Interstitial ordering on the simple cubic lattice, with a hard core, V₄ and V₆

The infinite simple cubic lattice consists of the integer points (x, y, z), with metric R² = x² + y² + z². Each site has an occupation n = 0 or 1, and H = Σ V nᵢnⱼ, counting each pair once, with couplings labelled by symmetry class. No two particles may form a pair of class 1, 2 or 3. The particles model guest atoms in the large cages of a perovskite framework, ignoring any lower symmetry of the host.

class | R² | example | pairs per site
1 | 1 | (0,0,0) to (1,0,0) | 3
2 | 2 | (0,0,0) to (1,1,0) | 6
3 | 3 | (0,0,0) to (1,1,1) | 4
4 | 4 | (0,0,0) to (2,0,0) | 3
6 | 6 | (0,0,0) to (2,1,1) | 12

Bound the least energy per site E₀ at each filling θ from 0 to close packing, for (V₄, V₆) = (10, −9).

With spatial averages θ = ⟨n⟩ and P = ⟨nᵢnⱼ⟩, the energy per site is E = 3V₄P₄ + 12V₆P₆. An inequality that holds in every state of a small cluster can be averaged over all the cluster's symmetry images. That makes it a linear constraint on these moments in any configuration, periodic or not. Below, a, b, c, … are the values on a cluster's sites, in order, and brackets give the classes of their pairs. Coexisting domains of two structures attain the chord between their points (θ, E). Kanamori's method proves a chord to be E₀ by writing E minus the chord as a sum of nonnegative terms.

For (10, −9), E = 30P₄ − 108P₆. A search of periodic cells suggests these structures, with moments (θ, P₄, P₆):
I: the empty lattice; (0, 0, 0); E = 0
II: particles only where 3x + 5y − z ≡ 0 mod 12 (12-site cell); (1/12, 0, 1/36); E = −3
III: particles only where 4x − y − 2z ≡ 0 mod 9 (9-site cell); (1/9, 0, 1/36); E = −3
IV: particles only at (0,0,0), (0,2,0), (2,3,0), (2,1,1), (0,1,2), (1,3,2), (3,3,2), (2,1,3), with periods (4,0,0), (0,4,0), (0,0,4) (64-site cell); (1/8, 1/32, 1/32); E = −39/16

On the tetrahedron a (−1,−1,−1), b (1,0,0), c (0,1,0), d (0,0,1) [bc, bd, cd excluded; ab, ac, ad in class 6], the integer N = b+c+d−a has ⟨N⟩ = 2θ and ⟨N²⟩ = 4θ − 6P₆, so N(N−1) ≥ 0 gives L₁ = θ − 3P₆ ≥ 0.
Chord I–II is exact, as E + 36θ = 36L₁ + 30P₄ ≥ 0.
On the 20-site cluster a (0,0,−1), b (1,0,−1), c (0,1,−1), d (1,1,−1), e (0,−1,0), f (1,−1,0), g (−1,0,0), k (0,0,0), l (1,0,0), m (2,0,0), o (−1,1,0), p (0,1,0), r (1,1,0), s (2,1,0), t (0,2,0), u (1,2,0), v (0,0,1), w (1,0,1), β (0,1,1), γ (1,1,1), add these lines, whose means follow the arrows:
  2(a + b + c + d + v + w + β + γ) − (e + f + g + m + o + s + t + u) − 2(k + l + p + r) → 0
  av + bw + cβ + dγ + ep + fr + gl + km + kt + lu + or + ps → 12P₄
  −3(as + au + bo + bt + cf + cm + de + dg + eγ + fβ + gγ + mβ + ow + sv + tw + uv) − 6(aγ + bβ + cw + dv) → −72P₆
  em + eo + er + fg + fp + fs + gr + gt + ks + ku + lo + lt + mp + mu + ou + st − 2(aw + aβ + bv + bγ + cv + cγ + dw + dβ) → 0, in a further class 5, with R² = 5
Over 203 allowed states the least sum is −2, so L₂ = 1 + 6P₄ − 36P₆ ≥ 0.
Chord II–III is exact, as E + 3 = 3L₂ + 12P₄ ≥ 0.
On a (0,0,0), b (1,0,0), c (2,0,0), d (0,1,0), e (1,1,0), f (2,1,0), g (0,2,0), k (1,2,0), l (2,2,0), m (1,0,1), o (0,1,1), p (1,1,1), r (2,1,1), s (1,2,1), add:
  a + c + g + l − 2(b + d + e + f + k + m + o + p + r + s) → −16θ
  2(bk + df + ms + or) → 8P₄
  −(ar + as + co + cs + gm + gr + lm + lo) → −8P₆
  2(bs + dr + fo + km) − (af + ak + bg + bl + cd + ck + dl + fg) → 0, in class 5
Over 58 allowed states the least sum is −2, so L₃ = 1 − 8θ + 4P₄ − 4P₆ ≥ 0.
On a (1,1,−1), b (0,0,0), c (1,0,0), d (2,0,0), e (0,1,0), f (1,1,0), g (2,1,0), k (0,2,0), l (1,2,0), m (2,2,0), o (0,0,1), p (1,0,1), r (2,0,1), s (0,1,1), t (1,1,1), u (2,1,1), v (0,2,1), w (1,2,1), β (1,1,2), add:
  4(m + r + v) + 3b + β − (a + d + k + o) − 2(g + l + p + s + u + w) − 3(c + e + f + t) → −12θ
  2(cl + eg) + at + bd + bk + dm + km + or + ov + pw + su − fβ → 12P₄
  −(ao + dβ + kβ) − 4(bu + bw + cv + er) − 5(ar + av + bβ + gv + lr + mp + ms) − 6mβ → −60P₆
  2(cw + eu) + au + aw + bg + bl + ck + cm + de + dl + em + gk + gs + lp + ou + ow + pv + rs − (gβ + lβ) − 4(br + bv) − 5(mr + mv) → 0, in class 5
Over 183 allowed states the least sum is −3, so L₄ = 1 − 4θ + 4P₄ − 20P₆ ≥ 0.
Chord III–IV is exact, as E − ((81/2)θ − 15/2) = (21/8)L₃ + (39/8)L₄ ≥ 0.
On the cube a (0,0,0), b (1,0,0), c (0,1,0), d (1,1,0), e (0,0,1), f (1,0,1), g (0,1,1), k (1,1,1) [all pairs excluded], only one particle fits, so L₅ = 1 − 8θ ≥ 0.
Also 1/8 − θ = (1/8)L₅, so IV is close-packed.

So at chemical potential μ the ground state has θ = 1/12 for −36 < μ < 0 and θ = 1/9 for 0 < μ < 81/2. A linear program at fixed θ also bounds E₀, starting from the range that the one-site moment leaves each term alone (Fréchet's inequalities). The table gives its bound at the θ of II, III and IV as larger clusters are admitted, and the worst gap there, relative to |E| = 3 of II.

θ | 1/12 | 1/9 | 1/8 | gap
each term alone (Fréchet) | −9 | −12 | −27/2 | 369%
plus L on ≤ 4 sites | −3 | −4 | −9/2 | 69%
plus L on ≤ 8 sites | −3 | −4 | −9/2 | 69%
plus L on ≤ 14 sites | −3 | −67/18 | −13/4 | 27%
plus L on ≤ 19 sites | −3 | −3 | −39/16 | 0
plus L on ≤ 20 sites | −3 | −3 | −39/16 | 0

The searches whose results were kept took 0.3 s, with candidate clusters and inequalities already listed.